Temple and Schur bounds for Gd₂Cr₂ as an open chain of 4

Sites 1, 3 are Gd³⁺ (s = 7/2); sites 2, 4 are Cr³⁺ (s = 3/2). H = Σ J Sᵢ·Sⱼ over 3 bonds (model values, cm⁻¹):
J = 2 on 3–4
J = 1 on 1–2, 2–3
Bound E(S), the lowest energy of total spin S, and find the ground state's spin.

Bounds are rounded outwards (lower ones down, upper ones up), and the squared elements w and the terms of Schur's sum are rounded up. Errors and differences come from the printed numbers.

With S(…) summing spins, H is H₀ = 2 S₃·S₄ + S(1,3,4)·S₂ plus V = −S₂·S₄. If S(3,4) and S(1,3,4) have spins a and b, H₀ has Kambe's levels ε = a(a+1) − 0.5 b(b+1) + 0.5 S(S+1) − 21.375. Also −S₂·S₄ ≥ −(3/2)×(3/2) = −2.25.

By Weyl, a sector's nth level is at least its nth ε − 2.25; ρ is this bound for n = 2. Its first Kambe state has ⟨H⟩ = η ≥ E, where each bond of V adds J × projection factors × the dot product of the groups it joins. V's squared elements w to other states follow from 6j symbols, and only nonzero ones are listed. Temple gives E ≥ η − Σw/(ρ − η) if η < ρ. The Schur complement gives E ≥ L if L < ρ and Σ w/(ε − 2.25 − L) ≤ η − L.

S = 4, 16 multiplets: (a, b) = (2, 11/2) at ε = −23.25, (2, 9/2) at −17.75, (3, 11/2) at −17.25, (2, 7/2) at −13.25, …
  η = −23.25 − 1×(−2/11)×(−39/4) = −1101/44, between −25.0228 and −25.0227, and ρ = −20.
  To (2, 9/2) at −17.75: w < 0.4166
  To (3, 11/2) at −17.25: w < 0.9066
  To (3, 9/2) at −11.75: w < 0.04463
  Temple: E ≥ −25.0228 − 1.36783/5.0227 ≥ −25.296.
  Schur: L = −25.264 works, as 0.4166/5.264 + 0.9066/5.764 + 0.04463/11.264 ≤ 0.0792 + 0.1573 + 0.004 = 0.2405 ≤ 0.2412.

S = 3, 16 multiplets: (a, b) = (2, 9/2) at ε = −21.75, (2, 7/2) at −17.25, (3, 9/2) at −15.75, (2, 5/2) at −13.75, …
  η = −21.75 − 1×(−5/33)×(−33/4) = −23, and ρ = −19.5.
  To (2, 7/2) at −17.25: w = 11/16 = 0.6875
  To (3, 9/2) at −15.75: w < 1.715
  To (3, 7/2) at −11.25: w < 0.134
  Temple: E ≥ −23 − 2.5365/3.5 ≥ −23.725.
  Schur: L = −23.498 works, as 0.6875/3.998 + 1.715/5.498 + 0.134/9.998 ≤ 0.172 + 0.312 + 0.0135 = 0.4975 ≤ 0.498.

Diagonalization certifies −25.179658 ≤ E(4) ≤ −25.179657. Errors from that upper end, relative to η − E ≈ −25.0227 + 25.179657 = 0.156957, with Schur and Ritz keeping the lowest Kambe states exactly:
  Weyl: ≥ −25.5 (204%)
  Temple: ≥ −25.296 (74%)
  1 state: ≥ −25.264 (54%), ≤ −25.0227 (100%)
  2 states: ≥ −25.217 (24%), ≤ −25.084 (61%)
  3 states: ≥ −25.1817 (1.3%), ≤ −25.1737 (3.8%)
  5 states: ≥ −25.17982 (0.10%), ≤ −25.17906 (0.38%)
  10 states: ≥ −25.179659 (<0.01%), ≤ −25.179655 (<0.01%)
Second-order perturbation theory, −25.0227 − 0.4166/5.5 − 0.9066/6 − 0.04463/11.5 ≈ −25.253, is too low by 47% of η − E.

For other spins Weyl gives E(2) ≥ −22.5 from (2, 7/2), E(1) ≥ −21 from (2, 5/2), E(5) ≥ −21 from (3, 13/2), and no less for the rest. So S = 4 is lowest, by between −23.498 + 25.179657 = 1.681657 and −23 + 25.179658 = 2.179658 cm⁻¹.